Three-index inequalities that P, Q and G leave violated

Example 1: the singlet H₂N₂ (SMILES [N]N), in 3-21G

The singlet H₂N₂ (SMILES [N]N, with its heavy atoms numbered from the left). Its nuclei are fixed at these points, in Å:
N1 0 0 0.742
N2 0 0 −0.445
H3 0 −0.876 −1.04
H4 0 0.876 −1.04
We keep 12 electrons in 20 localized RHF/3-21G orbitals, and freeze 4 core electrons. Filled in Hartree–Fock: 1 = sp(N1), 2 = py(N1), 3 = σ(N1–N2), 4 = πx(N1–N2), 5 = σ(N2–H3), 6 = σ(N2–H4). Empty: 7 = σ*(N1–N2), 8 = πx*(N1–N2), 9 = σ*(N2–H3), 10 = σ*(N2–H4). Outer (empty, and beyond the valence shells): 11–14 = s, px, py, pz on N1; 15–18 = s, px, py, pz on N2; 19 = s on H3; 20 = s on H4.

H is the Hamiltonian in these orbitals, defined by its integrals rounded to doubles, and E₀ is its lowest singlet energy, in this finite basis and not the continuum. Energies are in millihartree, measured from the Hartree–Fock energy, rounded to −109.33246 hartree. Hartree–Fock means the solution that our iterations reach, which need not be the lowest. Bounds are proved, rounding errors included, and other numbers are only computed. The bounds are rounded outwards, and the windows between them come from the printed numbers. A solve can stop short of its optimum, usually by under 0.1 millihartree, so two solves of the same program can differ slightly.

A lower bound L comes from a semidefinite program that writes H − L as a sum of squares, plus terms that vanish at this electron number and spin. The P, Q and G conditions supply the squares O†O in which O is a sum of terms a_p a_q (P), of terms a†_p a†_q (Q), or of terms a†_p a_q and a constant (G). The T2′ condition supplies (C + u)†(C + u) + (C + v)(C + v)†, whose three-body parts cancel. Here C is a sum of cubic terms a†_p a_q a_r, and u and v are sums of single annihilators. The T1 condition supplies C†C + CC† with C a sum of terms a_p a_q a_r. For a singlet, T1 and T2′ each split by the spin of C, into a doublet and a quartet part. The quartet part of T2′ has no u or v, so it is plain T2. The dual program minimizes the energy over one- and two-electron density matrices that give the vanishing terms a zero mean and no allowed square a negative one. No real state need have these relaxed density matrices. A square's mean is a quadratic form in its coefficients, so each condition says that this form's matrix has no negative eigenvalue. To write it, we normal-order the terms with respect to Hartree–Fock, and count distinct products of spin-orbital operators as orthonormal.

An upper bound comes from a trial state, for which we try two or more choices of orbitals and starting point, suggested by a rough solve with the whole T2′ doublet, and keep the most promising. Apart from the bound, we compute the state's second-order perturbation correction, from a random sample of its terms if there are too many to sum.

A selected-CI trial state of about 1 million determinants in localized orbitals gives E₀ ≤ −228.4, and second-order perturbation theory would lower its energy by 0.25. P, Q and G give E₀ ≥ −291.6, so the window between the bounds is 63.2 wide.

We show by hand that no state has the relaxed density matrices of P, Q and G. Any C that is cubic in creators and annihilators has {C†, C} = C†C + CC† ≥ 0, and this anticommutator is at most a two-electron operator. To find short C that violate it, we take the terms that weigh most in the lowest eigenvectors of the T1 and T2 matrices, up to 900 for each spin and symmetry, and run a beam search over sums of up to four of them. Here are a few, picked for both violation and variety, with their coefficients rounded to integers. Spin orbitals are written as an orbital's number and a spin, n is a†a, and means are in thousandths. Everything is real, so ⟨{B†, A}⟩ = ⟨{A†, B}⟩.

Inequality 1 is of type T1, on 4 = πx(N1–N2), 8 = πx*(N1–N2) and 16 = outer px(N2).
Let C = a16↑ a8↑ a4↑.
{C†, C} = 1 − n4↑ − n8↑ − n16↑ + n4↑ n8↑ + n4↑ n16↑ + n8↑ n16↑
operator | trial state | relaxed
n4↑ | 966.2 | 956.5
n8↑ | 37.3 | 59.2
n16↑ | 3.7 | 5.3
n4↑ n8↑ | 9.5 | 18.2
n4↑ n16↑ | 0.4 | 0.2
n8↑ n16↑ | 0.1 | 0.7
At the relaxed density matrices:
⟨{C†, C}⟩ = 1000 − 956.5 − 59.2 − 5.3 + 18.2 + 0.2 + 0.7 = −1.9
That is negative, where the trial state gives 2.8. Imposing T1 on this triple of orbitals, with every choice of spins, raises the lower bound by 0.09.

Inequality 2 is of type T1, on 2 = py(N1), 5 = σ(N2–H3) and 9 = σ*(N2–H3).
Let C = a9↑ a5↑ a2↑.
{C†, C} = 1 − n2↑ − n5↑ − n9↑ + n2↑ n5↑ + n2↑ n9↑ + n5↑ n9↑
operator | trial state | relaxed
n2↑ | 980.60 | 950.27
n5↑ | 985.52 | 979.50
n9↑ | 17.78 | 28.29
n2↑ n5↑ | 966.45 | 936.36
n2↑ n9↑ | 12.10 | 10.91
n5↑ n9↑ | 7.09 | 9.80
At the relaxed density matrices:
⟨{C†, C}⟩ = 1000 − 950.27 − 979.50 − 28.29 + 936.36 + 10.91 + 9.80 = −0.99
That is negative, where the trial state gives 1.74. Imposing T1 on this triple of orbitals, with every choice of spins, raises the lower bound by 0.01.

Inequality 3 is of type T2, on 1 = sp(N1), 4 = πx(N1–N2) and 8 = πx*(N1–N2).
Let A = a†1↑ a8↑ a4↑ and B = a†8↓ a1↓ a4↑.
{A†, A} = n1↑ − n1↑ n4↑ − n1↑ n8↑ + n4↑ n8↑
{B†, B} = n8↓ + n1↓ n4↑ − n4↑ n8↓ − n1↓ n8↓
{A†, B} = a†8↑ a†8↓ a1↓ a1↑
operator | trial state | relaxed
n1↑ | 986.16 | 981.01
n1↑ n4↑ | 953.30 | 945.38
n1↑ n8↑ | 29.74 | 46.06
n4↑ n8↑ | 9.47 | 18.16
a†8↑ a†8↓ a1↓ a1↑ | −76.34 | −90.08
n8↓ | 37.27 | 59.20
n1↓ n4↑ | 953.67 | 945.00
n4↑ n8↓ | 22.19 | 34.01
n1↓ n8↓ | 29.74 | 46.06
At the relaxed density matrices:
⟨{A†, A}⟩ = 981.01 − 945.38 − 46.06 + 18.16 = 7.73
⟨{B†, B}⟩ = 59.20 + 945.00 − 34.01 − 46.06 = 924.13
⟨{A†, B}⟩ = −90.08
Take C = 10A + B. Then ⟨{C†, C}⟩ = 100·7.73 + 924.13 − 20·90.08 = −104.47.
That is negative, where the trial state gives 671.21. Imposing T2′ on these triples of orbitals, with every choice of spins and any u and v, raises the lower bound by 0.03.

Inequality 4 is of type T2, on 2 = py(N1), 4 = πx(N1–N2), 6 = σ(N2–H4), 8 = πx*(N1–N2) and 10 = σ*(N2–H4).
Let A = a†2↓ a10↑ a6↑, B = a†6↓ a10↑ a6↑ and D = a†4↓ a8↑ a6↑.
{A†, A} = n2↓ + n6↑ n10↑ − n2↓ n6↑ − n2↓ n10↑
{B†, B} = n6↓ + n6↑ n10↑ − n6↑ n6↓ − n6↓ n10↑
{D†, D} = n4↓ + n6↑ n8↑ − n4↓ n6↑ − n4↓ n8↑
{A†, B} = a†6↓ a2↓ − n6↑ a†6↓ a2↓ − n10↑ a†6↓ a2↓
{A†, D} = −a†10↑ a†4↓ a2↓ a8↑
{B†, D} = −a†10↑ a†4↓ a6↓ a8↑
operator | trial state | relaxed
n2↓ | 980.6 | 950.3
n6↑ n10↑ | 7.1 | 9.8
n2↓ n6↑ | 967.2 | 938.8
n2↓ n10↑ | 16.0 | 20.0
a†6↓ a2↓ | 2.9 | 9.2
n6↑ a†6↓ a2↓ | 0.8 | 5.6
n10↑ a†6↓ a2↓ | 2.3 | 5.4
a†10↑ a†4↓ a2↓ a8↑ | 0.7 | 4.1
n6↓ | 985.5 | 979.5
n6↑ n6↓ | 979.7 | 975.1
n6↓ n10↑ | 9.2 | 11.6
a†10↑ a†4↓ a6↓ a8↑ | 3.0 | 6.4
n4↓ | 966.2 | 956.5
n6↑ n8↑ | 36.0 | 49.7
n4↓ n6↑ | 953.7 | 944.3
n4↓ n8↑ | 22.2 | 34.0
At the relaxed density matrices:
⟨{A†, A}⟩ = 950.3 + 9.8 − 938.8 − 20.0 = 1.3
⟨{B†, B}⟩ = 979.5 + 9.8 − 975.1 − 11.6 = 2.6
⟨{D†, D}⟩ = 956.5 + 49.7 − 944.3 − 34.0 = 27.9
⟨{A†, B}⟩ = 9.2 − 5.6 − 5.4 = −1.8
⟨{A†, D}⟩ = −4.1
⟨{B†, D}⟩ = −6.4
Take C = 3A + 3B + D. Then ⟨{C†, C}⟩ = 9·1.3 + 9·2.6 + 27.9 − 18·1.8 − 6·4.1 − 6·6.4 = −32.4.
That is negative, where the trial state gives 74.3. Imposing T2′ on these triples of orbitals, with every choice of spins and any u and v, raises the lower bound by 0.05.

Inequality 5 is of type T1, on 2 = py(N1), 5 = σ(N2–H3), 6 = σ(N2–H4), 9 = σ*(N2–H3) and 10 = σ*(N2–H4).
Let A = a10↑ a6↑ a2↑, B = a9↑ a6↑ a2↑ and D = a10↑ a5↑ a2↑.
{A†, A} = 1 − n2↑ − n6↑ − n10↑ + n2↑ n6↑ + n2↑ n10↑ + n6↑ n10↑
{B†, B} = 1 − n2↑ − n6↑ − n9↑ + n2↑ n6↑ + n2↑ n9↑ + n6↑ n9↑
{D†, D} = 1 − n2↑ − n5↑ − n10↑ + n2↑ n5↑ + n2↑ n10↑ + n5↑ n10↑
{A†, B} = −a†10↑ a9↑ + n2↑ a†10↑ a9↑ + n6↑ a†10↑ a9↑
{A†, D} = −a†6↑ a5↑ + n2↑ a†6↑ a5↑ + n10↑ a†6↑ a5↑
{B†, D} = a†6↑ a†9↑ a10↑ a5↑
operator | trial state | relaxed
n2↑ | 980.6 | 950.3
n6↑ | 985.5 | 979.5
n10↑ | 17.8 | 28.3
n2↑ n6↑ | 966.5 | 936.4
n2↑ n10↑ | 12.1 | 10.9
n6↑ n10↑ | 7.1 | 9.8
a†10↑ a9↑ | −3.3 | −2.7
n2↑ a†10↑ a9↑ | 0.9 | 4.0
n6↑ a†10↑ a9↑ | −3.6 | −3.5
a†6↑ a5↑ | 2.2 | 3.6
n2↑ a†6↑ a5↑ | 2.2 | 4.5
n10↑ a†6↑ a5↑ | 1.2 | 2.1
n9↑ | 17.8 | 28.3
n2↑ n9↑ | 12.1 | 10.9
n6↑ n9↑ | 16.7 | 21.2
a†6↑ a†9↑ a10↑ a5↑ | −4.6 | −6.1
n5↑ | 985.5 | 979.5
n2↑ n5↑ | 966.5 | 936.4
n5↑ n10↑ | 16.7 | 21.2
At the relaxed density matrices:
⟨{A†, A}⟩ = 1000 − 950.3 − 979.5 − 28.3 + 936.4 + 10.9 + 9.8 = −1.0
⟨{B†, B}⟩ = 1000 − 950.3 − 979.5 − 28.3 + 936.4 + 10.9 + 21.2 = 10.4
⟨{D†, D}⟩ = 1000 − 950.3 − 979.5 − 28.3 + 936.4 + 10.9 + 21.2 = 10.4
⟨{A†, B}⟩ = 2.7 + 4.0 − 3.5 = 3.2
⟨{A†, D}⟩ = −3.6 + 4.5 + 2.1 = 3.0
⟨{B†, D}⟩ = −6.1
Take C = 2A − B − D. Then ⟨{C†, C}⟩ = −4·1.0 + 10.4 + 10.4 − 4·3.2 − 4·3.0 − 2·6.1 = −20.2.
That is negative, where the trial state gives 13.6. Imposing T1 on these triples of orbitals, with every choice of spins, raises the lower bound by 0.14.

Inequality 6 is of type T1, on 4 = πx(N1–N2), 8 = πx*(N1–N2), 12 = outer px(N1) and 16 = outer px(N2).
Let A = a16↑ a8↑ a4↓, B = a16↑ a4↑ a8↓, D = a8↑ a4↑ a16↓ and F = a8↑ a4↑ a12↓.
{A†, A} = 1 − n8↑ − n16↑ − n4↓ + n8↑ n16↑ + n4↓ n8↑ + n4↓ n16↑
{B†, B} = 1 − n4↑ − n16↑ − n8↓ + n4↑ n16↑ + n4↑ n8↓ + n8↓ n16↑
{D†, D} = 1 − n4↑ − n8↑ − n16↓ + n4↑ n8↑ + n4↑ n16↓ + n8↑ n16↓
{F†, F} = 1 − n4↑ − n8↑ − n12↓ + n4↑ n8↑ + n4↑ n12↓ + n8↑ n12↓
{A†, B} = a†8↑ a†4↓ a8↓ a4↑
{A†, D} = −a†16↑ a†4↓ a16↓ a4↑
{A†, F} = −a†16↑ a†4↓ a12↓ a4↑
{B†, D} = a†16↑ a†8↓ a16↓ a8↑
{B†, F} = a†16↑ a†8↓ a12↓ a8↑
{D†, F} = −a†16↓ a12↓ + n4↑ a†16↓ a12↓ + n8↑ a†16↓ a12↓
operator | trial state | relaxed
n8↑ | 37.3 | 59.2
n16↑ | 3.7 | 5.3
n4↓ | 966.2 | 956.5
n8↑ n16↑ | 0.1 | 0.7
n4↓ n8↑ | 22.2 | 34.0
n4↓ n16↑ | 2.6 | 2.7
a†8↑ a†4↓ a8↓ a4↑ | 12.7 | 15.9
a†16↑ a†4↓ a16↓ a4↑ | 2.2 | 2.5
a†16↑ a†4↓ a12↓ a4↑ | 0.6 | 0.7
n4↑ | 966.2 | 956.5
n8↓ | 37.3 | 59.2
n4↑ n16↑ | 0.4 | 0.2
n4↑ n8↓ | 22.2 | 34.0
n8↓ n16↑ | 0.6 | 1.5
a†16↑ a†8↓ a16↓ a8↑ | 0.5 | 0.8
a†16↑ a†8↓ a12↓ a8↑ | 0.1 | 0.2
n16↓ | 3.7 | 5.3
n4↑ n8↑ | 9.5 | 18.2
n4↑ n16↓ | 2.6 | 2.7
n8↑ n16↓ | 0.6 | 1.5
a†16↓ a12↓ | 1.0 | 1.2
n4↑ a†16↓ a12↓ | 0.7 | 0.6
n8↑ a†16↓ a12↓ | 0.1 | 0.4
n12↓ | 1.1 | 2.2
n4↑ n12↓ | 0.9 | 1.1
n8↑ n12↓ | 0.2 | 0.7
At the relaxed density matrices:
⟨{A†, A}⟩ = 1000 − 59.2 − 5.3 − 956.5 + 0.7 + 34.0 + 2.7 = 16.4
⟨{B†, B}⟩ = 1000 − 956.5 − 5.3 − 59.2 + 0.2 + 34.0 + 1.5 = 14.7
⟨{D†, D}⟩ = 1000 − 956.5 − 59.2 − 5.3 + 18.2 + 2.7 + 1.5 = 1.4
⟨{F†, F}⟩ = 1000 − 956.5 − 59.2 − 2.2 + 18.2 + 1.1 + 0.7 = 2.1
⟨{A†, B}⟩ = 15.9
⟨{A†, D}⟩ = −2.5
⟨{A†, F}⟩ = −0.7
⟨{B†, D}⟩ = 0.8
⟨{B†, F}⟩ = 0.2
⟨{D†, F}⟩ = −1.2 + 0.6 + 0.4 = −0.2
Take C = 2A − 2B + 2D + F. Then ⟨{C†, C}⟩ = 4·16.4 + 4·14.7 + 4·1.4 + 2.1 − 8·15.9 − 8·2.5 − 4·0.7 − 8·0.8 − 4·0.2 − 4·0.2 = −25.9.
That is negative, where the trial state gives 36.0. Imposing T1 on these triples of orbitals, with every choice of spins, raises the lower bound by 0.13.

Now we try longer operators. For each condition below we find the lowest eigenvector of its whole matrix at the relaxed density matrices of P, Q and G. We rank its cubic terms by their squared coefficient times their diagonal element's height above that eigenvalue. We take the highest, with every choice of spins on the same orbitals, and impose the condition on those alone, with any u and v for T2′. The eigenvalues are those of that smaller matrix, in thousandths. A negative eigenvalue is a violation, and any above −0.05 is shown as 0.

T1 doublet:
cubic terms | lowest eigenvalue | fifth | E₀ ≥ | gain
18 | 0 | 0 | −291.6 | 0.0
49 | −6.2 | −0.2 | −291.3 | 0.3
146 | −9.9 | −3.8 | −289.9 | 1.7
396 | −10.8 | −5.6 | −287.5 | 4.1
2660 (all) | −11.0 | −8.7 | −273.8 | 17.8

T1 quartet:
cubic terms | lowest eigenvalue | fifth | E₀ ≥ | gain
10 | −6.0 | 0 | −291.2 | 0.4
30 | −6.8 | 0 | −290.9 | 0.7
100 | −7.1 | −1.6 | −290.6 | 1.0
300 | −7.3 | −1.9 | −289.8 | 1.8
1140 (all) | −7.3 | −3.8 | −286.2 | 5.4

T2 quartet:
cubic terms | lowest eigenvalue | fifth | E₀ ≥ | gain
10 | −1.9 | 0 | −291.5 | 0.1
30 | −5.4 | 0 | −290.7 | 0.9
100 | −8.4 | −3.4 | −289.2 | 2.4
300 | −10.0 | −5.3 | −286.7 | 4.9
1000 | −10.5 | −7.3 | −280.8 | 10.8
3800 (all) | −10.5 | −8.9 | −266.7 | 24.9

T2′ doublet:
cubic terms | lowest eigenvalue | fifth | E₀ ≥ | gain
16 | −3.6 | 0 | −291.4 | 0.2
53 | −11.9 | 0 | −289.9 | 1.7
163 | −19.5 | −3.0 | −285.0 | 6.6
459 | −24.9 | −10.7 | −273.8 | 17.8
1338 | −27.8 | −17.6 | −258.3 | 33.3
8000 (all) | −28.3 | −24.6 | −230.5 | 61.1

Example 2: isodiazene, in 6-31G

The definitions and methods carry over from above, with every symbol now referring to this example.

Isodiazene (H₂N₂, SMILES [NH2+]=[N-], with its heavy atoms numbered from the left). Its nuclei are fixed at these points, in Å:
N1 0 0 −0.445
N2 0 0 0.742
H3 0 −0.876 −1.04
H4 0 0.876 −1.04
We keep 12 electrons in 20 localized RHF/6-31G orbitals, and freeze 4 core electrons. Filled in Hartree–Fock: 1 = σ(N1–N2), 2 = πx(N1–N2), 3 = σ(N1–H3), 4 = σ(N1–H4), 5 = sp(N2), 6 = py(N2). Empty: 7 = σ*(N1–N2), 8 = πx*(N1–N2), 9 = σ*(N1–H3), 10 = σ*(N1–H4). Outer (empty, and beyond the valence shells): 11–14 = s, px, py, pz on N1; 15–18 = s, px, py, pz on N2; 19 = s on H3; 20 = s on H4.

Energies are in millihartree, measured from the Hartree–Fock energy, rounded to −109.90840 hartree.

A selected-CI trial state of about 1 million determinants in localized orbitals gives E₀ ≤ −231.2, and second-order perturbation theory would lower its energy by 0.34. P, Q and G give E₀ ≥ −298.3, so the window between the bounds is 67.1 wide.

Inequality 1 is of type T1, on 2 = πx(N1–N2), 8 = πx*(N1–N2) and 12 = outer px(N1).
Let C = a12↑ a8↑ a2↑.
{C†, C} = 1 − n2↑ − n8↑ − n12↑ + n2↑ n8↑ + n2↑ n12↑ + n8↑ n12↑
operator | trial state | relaxed
n2↑ | 963.7 | 954.8
n8↑ | 38.1 | 61.0
n12↑ | 4.8 | 7.2
n2↑ n8↑ | 9.3 | 18.8
n2↑ n12↑ | 0.5 | 0.4
n8↑ n12↑ | 0.1 | 1.5
At the relaxed density matrices:
⟨{C†, C}⟩ = 1000 − 954.8 − 61.0 − 7.2 + 18.8 + 0.4 + 1.5 = −2.3
That is negative, where the trial state gives 3.3. Imposing T1 on this triple of orbitals, with every choice of spins, raises the lower bound by 0.08.

Inequality 2 is of type T2, on 2 = πx(N1–N2), 5 = sp(N2) and 8 = πx*(N1–N2).
Let A = a†5↑ a8↑ a2↑ and B = a†8↓ a5↓ a2↑.
{A†, A} = n5↑ − n2↑ n5↑ + n2↑ n8↑ − n5↑ n8↑
{B†, B} = n8↓ + n2↑ n5↓ − n2↑ n8↓ − n5↓ n8↓
{A†, B} = a†8↑ a†8↓ a5↓ a5↑
operator | trial state | relaxed
n5↑ | 984.35 | 978.20
n2↑ n5↑ | 949.27 | 942.28
n2↑ n8↑ | 9.33 | 18.81
n5↑ n8↑ | 30.63 | 46.06
a†8↑ a†8↓ a5↓ a5↑ | −74.12 | −94.12
n8↓ | 38.12 | 60.97
n2↑ n5↓ | 949.86 | 942.19
n2↑ n8↓ | 22.46 | 34.68
n5↓ n8↓ | 30.63 | 46.06
At the relaxed density matrices:
⟨{A†, A}⟩ = 978.20 − 942.28 + 18.81 − 46.06 = 8.67
⟨{B†, B}⟩ = 60.97 + 942.19 − 34.68 − 46.06 = 922.42
⟨{A†, B}⟩ = −94.12
Take C = 10A + B. Then ⟨{C†, C}⟩ = 100·8.67 + 922.42 − 20·94.12 = −92.98.
That is negative, where the trial state gives 830.49. Imposing T2′ on these triples of orbitals, with every choice of spins and any u and v, raises the lower bound by 0.02.

Inequality 3 is of type T1, on 3 = σ(N1–H3), 4 = σ(N1–H4), 6 = py(N2) and 9 = σ*(N1–H3).
Let A = a9↑ a6↑ a3↑ and B = a9↑ a6↑ a4↑.
{A†, A} = 1 − n3↑ − n6↑ − n9↑ + n3↑ n6↑ + n3↑ n9↑ + n6↑ n9↑
{B†, B} = 1 − n4↑ − n6↑ − n9↑ + n4↑ n6↑ + n4↑ n9↑ + n6↑ n9↑
{A†, B} = −a†3↑ a4↑ + n6↑ a†3↑ a4↑ + n9↑ a†3↑ a4↑
operator | trial state | relaxed
n3↑ | 984.7 | 978.2
n6↑ | 978.9 | 945.3
n9↑ | 17.8 | 27.8
n3↑ n6↑ | 964.1 | 930.9
n3↑ n9↑ | 6.7 | 8.8
n6↑ n9↑ | 12.5 | 10.5
a†3↑ a4↑ | 2.3 | 3.9
n6↑ a†3↑ a4↑ | 2.3 | 5.0
n9↑ a†3↑ a4↑ | 1.2 | 2.0
n4↑ | 984.7 | 978.2
n4↑ n6↑ | 964.1 | 930.9
n4↑ n9↑ | 16.7 | 20.8
At the relaxed density matrices:
⟨{A†, A}⟩ = 1000 − 978.2 − 945.3 − 27.8 + 930.9 + 8.8 + 10.5 = −1.1
⟨{B†, B}⟩ = 1000 − 978.2 − 945.3 − 27.8 + 930.9 + 20.8 + 10.5 = 10.9
⟨{A†, B}⟩ = −3.9 + 5.0 + 2.0 = 3.1
Take C = 3A − B. Then ⟨{C†, C}⟩ = −9·1.1 + 10.9 − 6·3.1 = −17.6.
That is negative, where the trial state gives 21.8. Imposing T1 on these triples of orbitals, with every choice of spins, raises the lower bound by 0.04.

Inequality 4 is of type T2, on 2 = πx(N1–N2), 3 = σ(N1–H3), 6 = py(N2), 8 = πx*(N1–N2) and 9 = σ*(N1–H3).
Let A = a†6↓ a9↑ a3↑, B = a†3↓ a9↑ a3↑ and D = a†2↓ a8↑ a3↑.
{A†, A} = n6↓ + n3↑ n9↑ − n3↑ n6↓ − n6↓ n9↑
{B†, B} = n3↓ + n3↑ n9↑ − n3↑ n3↓ − n3↓ n9↑
{D†, D} = n2↓ + n3↑ n8↑ − n2↓ n3↑ − n2↓ n8↑
{A†, B} = a†3↓ a6↓ − n3↑ a†3↓ a6↓ − n9↑ a†3↓ a6↓
{A†, D} = −a†9↑ a†2↓ a6↓ a8↑
{B†, D} = −a†9↑ a†2↓ a3↓ a8↑
operator | trial state | relaxed
n6↓ | 978.94 | 945.31
n3↑ n9↑ | 6.67 | 8.82
n3↑ n6↓ | 964.83 | 933.42
n6↓ n9↑ | 16.07 | 19.38
a†3↓ a6↓ | −2.88 | −10.10
n3↑ a†3↓ a6↓ | −0.93 | −6.68
n9↑ a†3↓ a6↓ | −2.12 | −5.28
a†9↑ a†2↓ a6↓ a8↑ | 0.73 | 3.65
n3↓ | 984.74 | 978.18
n3↑ n3↓ | 978.44 | 973.24
n3↓ n9↑ | 9.14 | 10.95
a†9↑ a†2↓ a3↓ a8↑ | −3.19 | −6.56
n2↓ | 963.66 | 954.78
n3↑ n8↑ | 36.80 | 51.01
n2↓ n3↑ | 950.70 | 941.89
n2↓ n8↑ | 22.46 | 34.68
At the relaxed density matrices:
⟨{A†, A}⟩ = 945.31 + 8.82 − 933.42 − 19.38 = 1.33
⟨{B†, B}⟩ = 978.18 + 8.82 − 973.24 − 10.95 = 2.81
⟨{D†, D}⟩ = 954.78 + 51.01 − 941.89 − 34.68 = 29.22
⟨{A†, B}⟩ = −10.10 + 6.68 + 5.28 = 1.86
⟨{A†, D}⟩ = −3.65
⟨{B†, D}⟩ = 6.56
Take C = 3A − 3B + D. Then ⟨{C†, C}⟩ = 9·1.33 + 9·2.81 + 29.22 − 18·1.86 − 6·3.65 − 6·6.56 = −28.26.
That is negative, where the trial state gives 77.58. Imposing T2′ on these triples of orbitals, with every choice of spins and any u and v, raises the lower bound by 0.03.

Inequality 5 is of type T1, on 2 = πx(N1–N2), 8 = πx*(N1–N2), 12 = outer px(N1) and 16 = outer px(N2).
Let A = a12↑ a8↑ a2↓, B = a12↑ a2↑ a8↓, D = a8↑ a2↑ a12↓ and F = a8↑ a2↑ a16↓.
{A†, A} = 1 − n8↑ − n12↑ − n2↓ + n8↑ n12↑ + n2↓ n8↑ + n2↓ n12↑
{B†, B} = 1 − n2↑ − n12↑ − n8↓ + n2↑ n12↑ + n2↑ n8↓ + n8↓ n12↑
{D†, D} = 1 − n2↑ − n8↑ − n12↓ + n2↑ n8↑ + n2↑ n12↓ + n8↑ n12↓
{F†, F} = 1 − n2↑ − n8↑ − n16↓ + n2↑ n8↑ + n2↑ n16↓ + n8↑ n16↓
{A†, B} = a†8↑ a†2↓ a8↓ a2↑
{A†, D} = −a†12↑ a†2↓ a12↓ a2↑
{A†, F} = −a†12↑ a†2↓ a16↓ a2↑
{B†, D} = a†12↑ a†8↓ a12↓ a8↑
{B†, F} = a†12↑ a†8↓ a16↓ a8↑
{D†, F} = −a†12↓ a16↓ + n2↑ a†12↓ a16↓ + n8↑ a†12↓ a16↓
operator | trial state | relaxed
n8↑ | 38.1 | 61.0
n12↑ | 4.8 | 7.2
n2↓ | 963.7 | 954.8
n8↑ n12↑ | 0.1 | 1.5
n2↓ n8↑ | 22.5 | 34.7
n2↓ n12↑ | 3.3 | 3.6
a†8↑ a†2↓ a8↓ a2↑ | 13.1 | 15.9
a†12↑ a†2↓ a12↓ a2↑ | 2.7 | 3.2
a†12↑ a†2↓ a16↓ a2↑ | 0.9 | 0.9
n2↑ | 963.7 | 954.8
n8↓ | 38.1 | 61.0
n2↑ n12↑ | 0.5 | 0.4
n2↑ n8↓ | 22.5 | 34.7
n8↓ n12↑ | 0.8 | 2.4
a†12↑ a†8↓ a12↓ a8↑ | 0.7 | 0.9
a†12↑ a†8↓ a16↓ a8↑ | 0.2 | 0.4
n12↓ | 4.8 | 7.2
n2↑ n8↑ | 9.3 | 18.8
n2↑ n12↓ | 3.3 | 3.6
n8↑ n12↓ | 0.8 | 2.4
a†12↓ a16↓ | 1.5 | 2.0
n2↑ a†12↓ a16↓ | 1.0 | 0.9
n8↑ a†12↓ a16↓ | 0.2 | 0.7
n16↓ | 1.5 | 3.2
n2↑ n16↓ | 1.2 | 1.6
n8↑ n16↓ | 0.2 | 1.3
At the relaxed density matrices:
⟨{A†, A}⟩ = 1000 − 61.0 − 7.2 − 954.8 + 1.5 + 34.7 + 3.6 = 16.8
⟨{B†, B}⟩ = 1000 − 954.8 − 7.2 − 61.0 + 0.4 + 34.7 + 2.4 = 14.5
⟨{D†, D}⟩ = 1000 − 954.8 − 61.0 − 7.2 + 18.8 + 3.6 + 2.4 = 1.8
⟨{F†, F}⟩ = 1000 − 954.8 − 61.0 − 3.2 + 18.8 + 1.6 + 1.3 = 2.7
⟨{A†, B}⟩ = 15.9
⟨{A†, D}⟩ = −3.2
⟨{A†, F}⟩ = −0.9
⟨{B†, D}⟩ = 0.9
⟨{B†, F}⟩ = 0.4
⟨{D†, F}⟩ = −2.0 + 0.9 + 0.7 = −0.4
Take C = 2A − 2B + 2D + F. Then ⟨{C†, C}⟩ = 4·16.8 + 4·14.5 + 4·1.8 + 2.7 − 8·15.9 − 8·3.2 − 4·0.9 − 8·0.9 − 4·0.4 − 4·0.4 = −31.7.
That is negative, where the trial state gives 43.0. Imposing T1 on these triples of orbitals, with every choice of spins, raises the lower bound by 0.15.

Now we try longer operators.

T2′ doublet:
cubic terms | lowest eigenvalue | fifth | E₀ ≥ | gain
17 | −2.5 | 0 | −298.2 | 0.1
52 | −12.0 | 0 | −296.7 | 1.6
162 | −20.2 | −1.1 | −291.9 | 6.4
447 | −26.5 | −8.9 | −279.5 | 18.8
1370 | −29.6 | −17.1 | −262.2 | 36.1
8000 (all) | −30.3 | −25.3 | −233.6 | 64.7